A wire network of eight cells at flux 1/5 per square

· · 1 · · ·
· 1 1 2 3 4
· 1 5 6 3 3
7 8 8 · · ·

Equal digits mark the unit squares of one cell, and thin wires follow the cells' outlines. With f = 1/5 flux quanta per square, bound the lowest eigenvalue λ of (−i d/ds − a)², where a is the vector potential along a wire and junctions are Kirchhoff. In a superconductor, λ sets the Little–Parks shift of Tc.

Bounds are rounded outwards (lower ones down, upper ones up). Percentages come from the printed bounds.

From the picture's lower left corner, the junctions are at A(3, 3), B(4, 3), C(5, 3), D(3, 2), E(4, 2), F(6, 2), G(1, 1), H(2, 1), I(3, 1), J(4, 1), K(1, 0). A ring of length P whose flux is δ from an integer costs at least (2πδ/P)². Share out each wire's kinetic energy among rings:

cells enclosed | wires | P | flux | level | share | share×level ≥
2 | AB AD BE DE | 4 | 1/5 | π²/100 | 1/6 | 0.0164
3 | BC BE CF′ EJ FJ | 8 | 3/5 | π²/100 | 1/3 | 0.0328
4 | CF CF′ | 4 | 1/5 | π²/100 | 1/3 | 0.0328
7 | GK GK′ | 4 | 1/5 | π²/100 | 1/3 | 0.0328
5, 6 | DE DH EJ HI IJ | 6 | 2/5 | 4π²/225 | 1/6 | 0.0292
5, 8 | DH DI GH GK IK | 8 | 3/5 | π²/100 | 1/6 | 0.0164
7, 8 | GH GK′ HI IK | 8 | 3/5 | π²/100 | 1/6 | 0.0164
1, 5, 8 | AD AG DI GK IK | 12 | 7/5 | π²/225 | 1/2 | 0.0219
5, 7, 8 | DH DI GH GK′ IK | 10 | 4/5 | π²/625 | 1/6 | 0.0026
1, 2, 5, 6 | AB AG BE EJ GH HI IJ | 12 | 7/5 | π²/225 | 1/2 | 0.0219
2, 3, 4, 6 | AB AD BC CF DI FJ IJ | 10 | 6/5 | π²/625 | 1/6 | 0.0026
2, 3, 4, 5, 6 | AB AD BC CF DH FJ HI IJ | 12 | 7/5 | π²/225 | 1/6 | 0.0073

No wire's shares may exceed 1 in all, and each wire collects share×level from every ring through it. The phase θ is for later.

wire | cells beside it | ℓ | θ = 2πf∫x dy | share used | cost per probability
AB | 2 | 1 | 0 | 1 | 0.0164 + 0.0219 + 0.0026 + 0.0073 = 0.0482
AD | 1, 2 | 1 | −6π/5 | 1 | 0.0164 + 0.0219 + 0.0026 + 0.0073 = 0.0482
AG | 1 | 6 | −2π/5 | 1 | 0.0219 + 0.0219 = 0.0438
BC | 3 | 1 | 0 | 2/3 | 0.0328 + 0.0026 + 0.0073 = 0.0427
BE | 2, 3 | 1 | −8π/5 | 1 | 0.0164 + 0.0328 + 0.0219 = 0.0711
CF | 4 | 2 | −12π/5 | 2/3 | 0.0328 + 0.0026 + 0.0073 = 0.0427
CF′ | 3, 4 | 2 | −2π | 2/3 | 0.0328 + 0.0328 = 0.0656
DE | 2, 6 | 1 | 0 | 1/3 | 0.0164 + 0.0292 = 0.0456
DH | 1, 5 | 2 | −4π/5 | 2/3 | 0.0292 + 0.0164 + 0.0026 + 0.0073 = 0.0555
DI | 5, 6 | 1 | −6π/5 | 1 | 0.0164 + 0.0219 + 0.0026 + 0.0026 = 0.0435
EJ | 3, 6 | 1 | −8π/5 | 1 | 0.0328 + 0.0292 + 0.0219 = 0.0839
FJ | 3 | 3 | −12π/5 | 2/3 | 0.0328 + 0.0026 + 0.0073 = 0.0427
GH | 1, 8 | 1 | 0 | 1 | 0.0164 + 0.0164 + 0.0026 + 0.0219 = 0.0573
GK | 7, 8 | 1 | −2π/5 | 1 | 0.0328 + 0.0164 + 0.0219 = 0.0711
GK′ | 7 | 3 | 0 | 2/3 | 0.0328 + 0.0164 + 0.0026 = 0.0518
HI | 5, 8 | 1 | 0 | 1 | 0.0292 + 0.0164 + 0.0219 + 0.0073 = 0.0748
IJ | 6 | 1 | 0 | 1 | 0.0292 + 0.0219 + 0.0026 + 0.0073 = 0.0610
IK | 8 | 3 | −6π/5 | 1 | 0.0164 + 0.0164 + 0.0219 + 0.0026 = 0.0573

The cheapest wire bounds the whole, so λ ≥ 0.0427, set by BC, CF and FJ. From above, London's trial state has constant modulus. If its phase winds (1, 0, 1, 0, 0, 0, 0, 1) times around the cells, its loop currents 2πj obey Kirchhoff's equations, with lengths as resistances and winding − flux as the source:

10j₁ − j₂ − 2j₅ − j₈ = 1 − 4/5
−j₁ + 4j₂ − j₃ − j₆ = −1/5
−j₂ + 8j₃ − 2j₄ − j₆ = 1 − 3/5
−2j₃ + 4j₄ = −1/5
−2j₁ + 4j₅ − j₆ − j₈ = −1/5
−j₂ − j₃ − j₅ + 4j₆ = −1/5
4j₇ − j₈ = −1/5
−j₁ − j₅ − j₇ + 6j₈ = 1 − 2/5

Thus j ≈ (0.01658, −0.05615, 0.02533, −0.03733, −0.03524, −0.06651, −0.02690, 0.09241), and Σj×(right side) ≈ 0.11332. Times 4π², over the total length 32, this gives λ ≤ 0.1399. The windings (1, 0, 1, 0, 0, 0, 0, 0) give the next-lowest value, 0.1493.

Solving on each wire gives an exact count. The levels below k² number Σ⌊kℓ/π⌋ plus the negative pivots of the Hermitian matrix with diagonal Σ cot kℓ and off-diagonals −Σexp(iθ)/sin kℓ.

Here every kℓ is below π, so only the pivots count.

k | pivots, A to K | count
0.32 | 5.67, 7.27, 4.31, 8.04, 5.57, 1.47, 5.89, 5.01, 4.95, 0.899, 0.0094 | 0
0.3201 | 5.67, 7.27, 4.31, 8.03, 5.57, 1.47, 5.89, 5.01, 4.94, 0.893, −0.0066 | 1

The count gives 0.102400 ≤ λ ≤ 0.102465. The rings reach 42% of that upper bound, and London's exceeds it by 37%.

The three methods at this and other fields:

flux f | rings' bound, best shares | λ | London's bound | windings
1/16 | 0.0248 | 0.0485 to 0.0486 | 0.0510 | (0, 0, 0, 0, 0, 0, 0, 0)
1/8 | 0.0511 | 0.0928 to 0.0929 | 0.112 | (1, 0, 1, 0, 0, 0, 0, 0)
3/16 | 0.0454 | 0.0995 to 0.0996 | 0.133 | (1, 0, 1, 0, 0, 0, 0, 0)
1/5 | 0.0438 | 0.102400 to 0.102465 | 0.140 | (1, 0, 1, 0, 0, 0, 0, 1)
1/4 | 0.0585 | 0.119 to 0.120 | 0.160 | (1, 0, 1, 0, 0, 0, 0, 1)
3/8 | 0.0644 | 0.155 to 0.156 | 0.271 | (2, 0, 1, 0, 0, 1, 0, 1)
1/2 | 0.0819 | 0.161 to 0.162 | 0.354 | (2, 0, 2, 0, 0, 1, 1, 1)